A donor in an anisotropic sheet and a parabolic channel

The masses along x and y are 1 and 0.5. In effective atomic units H = ½p_x² + p_y² + 9y² − 1/r. Enclose E, the lowest level with odd parity under x → −x and even parity under y → −y, in the 2D continuum.

Bounds are rounded outwards (lower ones down, upper ones up). Gaps and percentages come from the printed numbers.

Without the attraction the spectrum starts at E₀ = 3, the zero-point energy of the well.

Lowering every inverse mass to 1 and dropping the harmonic term leaves a Coulomb level with n = 3/2, so E ≥ −1/(2·1·1.5²) ≥ −0.2223. From above, the trial function r e^(−λr) with n, abs(m) = 3/2, 1 has ⟨H⟩ = 0.625λ² − (2/3)λ + 11.25/λ², and λ = 2.2 gives E ≤ 3.8828.

To prove E ≥ ε, show that H − ε has no negative eigenvalue. For a share t of the kinetic energy, write H − ε = [t(p² + λ²)/2 − 1/r] + W. The bracket is diagonal in the Sturmians, which are Coulomb functions with the common exponent λ and ⟨1/r⟩ = 1. Its entries are tλn − 1, with n = radial nodes + |m| + ½, so only the first few are negative. W is a sum of squares ‖Xψ‖². Projecting each Xψ on a few Sturmians can only lower it, and leaves a finite matrix (Bazley–Fox).

Take t = 1, λ = 0.51 and ε = 1.3699, so that W = 0.5|p_y − 3iy|² + 4.5y² + 0.00005 in this sector, where |X|² means X†X. Drop the last term, which is positive. Let c₁ to c₈ be ψ's coefficients on (n, abs(m)) = (3/2, 1), (5/2, 1), (7/2, 1), (7/2, 3), (9/2, 1), (9/2, 3), (11/2, 1), (11/2, 3). The bracket is nonnegative on all others, and on these it gives
  −0.235c₁² + 0.275c₂² + 0.785c₃² + 0.785c₄² + 1.295c₅² + 1.295c₆² + 1.805c₇² + 1.805c₈².
Projected on n ≤ 7/2, the term in |p_y − 3iy|² adds
  59.284(c₁ − 1.8148c₂ + 1.3286c₃ − 2.3765c₄ − 0.36316c₅ + 0.91932c₆ + 0.0096072c₇ − 0.020754c₈)²
  + 115.54(c₂ − 2.2079c₃ + 1.2996c₄ + 1.7371c₅ − 2.5688c₆ − 0.46920c₇ + 1.0136c₈)².
The term in y² adds
  63.607(c₁ − √3 c₂ + (√6/2)c₃ − (7√10/10)c₄ − (√10/10)c₅ + (√70/10)c₆)²
  + 127.21(c₂ − (3√2/2)c₃ + (7√30/30)c₄ + (3√30/10)c₅ − (√210/6)c₆ − (√5/5)c₇ + (√210/15)c₈)².
The sum has the diagonal 123, 629, 1337, 1050, 708, 1600, 52.7, 239. Eliminating c₈ down to c₁ gives the pivots 239, 2.19, 99.8, 2.27, 41.3, 1.29, 0.765, 0.015. With no negative pivots, E ≥ 1.3699.

Now every square is projected on n ≤ N + 1 and abs(m) ≤ max abs(m) + 1. The upper bound is Rayleigh–Ritz's on n ≤ N, with its own λ, and both are checked in interval arithmetic.
N | max abs(m) | functions | λ | t | lower | upper | gap/binding | seconds, given λ
3/2 | 1 | 1 | 2.4 | 0.12 | 2.46 | 3.9 | 3.6 | 0.08
5/2 | 2 | 2 | 2.8 | 0.093 | 2.49 | 3.58 | 2.7 | 0.08
7/2 | 3 | 4 | 2.3 | 0.1 | 2.544 | 2.98 | 1.1 | 0.08
11/2 | 5 | 9 | 2.3 | 0.1 | 2.579 | 2.75 | 0.43 | 0.08
15/2 | 7 | 16 | 3 | 0.068 | 2.5911 | 2.668 | 0.19 | 0.09
21/2 | 10 | 30 | 3 | 0.067 | 2.5966 | 2.631 | 0.086 | 0.09
29/2 | 14 | 56 | 3 | 0.066 | 2.59878 | 2.6072 | 0.021 | 0.1
41/2 | 18 | 108 | 4 | 0.042 | 2.59918 | 2.6014 | 0.0055 | 0.1
57/2 | 22 | 198 | 5 | 0.028 | 2.599245 | 2.59981 | 0.0014 | 0.2
81/2 | 28 | 378 | 6 | 0.02 | 2.5992569 | 2.599335 | 1.9e-4 | 0.5
111/2 | 36 | 684 | 8 | 0.011 | 2.5992581 | 2.5992641 | 1.5e-5 | 2
The binding energy obeys 0.4007359 ≤ E₀ − E ≤ 0.4007419, and relative gaps use its lower end. The earlier lower bounds fall short of the best upper one by 704% (heaviest mass) and 307% (the worked projection).

At N = 57/2 and ε = 2.599245, W = 0.486p_x² + 0.986|p_y − 3iy|² + 0.126y² + 0.008755. Without the term in p_x², the bound is 0.0; without |p_y − 3iy|², the bound is 2.577; without y², the bound is 2.578.

Keeping only the lowest angular momenta, at N = 57/2 and the same λ, with t searched afresh:
max abs(m) | its weight in ψ at N = 111/2 (uncertified) | lower | upper
1 | 0.7154 | 2.48 | 3.47
3 | 0.1937 | 2.579 | 2.91
5 | 0.0598 | 2.590 | 2.74
7 | 0.0199 | 2.5956 | 2.662
9 | 0.0070 | 2.5977 | 2.631

The best Ritz function's moments (uncertified), with the first trial's in brackets, are ⟨1/r⟩ ≈ 0.718 (1.47), ⟨x²⟩ ≈ 4.35 (0.775), ⟨y²⟩ ≈ 0.164 (0.258), ⟨p_x²⟩ ≈ 0.633 (3.63) and ⟨p_y²⟩ ≈ 1.52 (1.21).

Other levels, bounded the same way:
sector | level | lower | upper | level − E ≥ | ≤
even in x, even in y | 1 | 0.2902 | 0.2916 | −2.3091 | −2.3076

Varying the coefficient of y²:
coefficient of y² | E₀ | binding at least | at most
1.44 | 1.2 | 0.35940 | 0.35941
5.76 | 2.4 | 0.39120 | 0.39123
9 | 3 | 0.40073 | 0.40075
23.04 | 4.8 | 0.41864 | 0.41933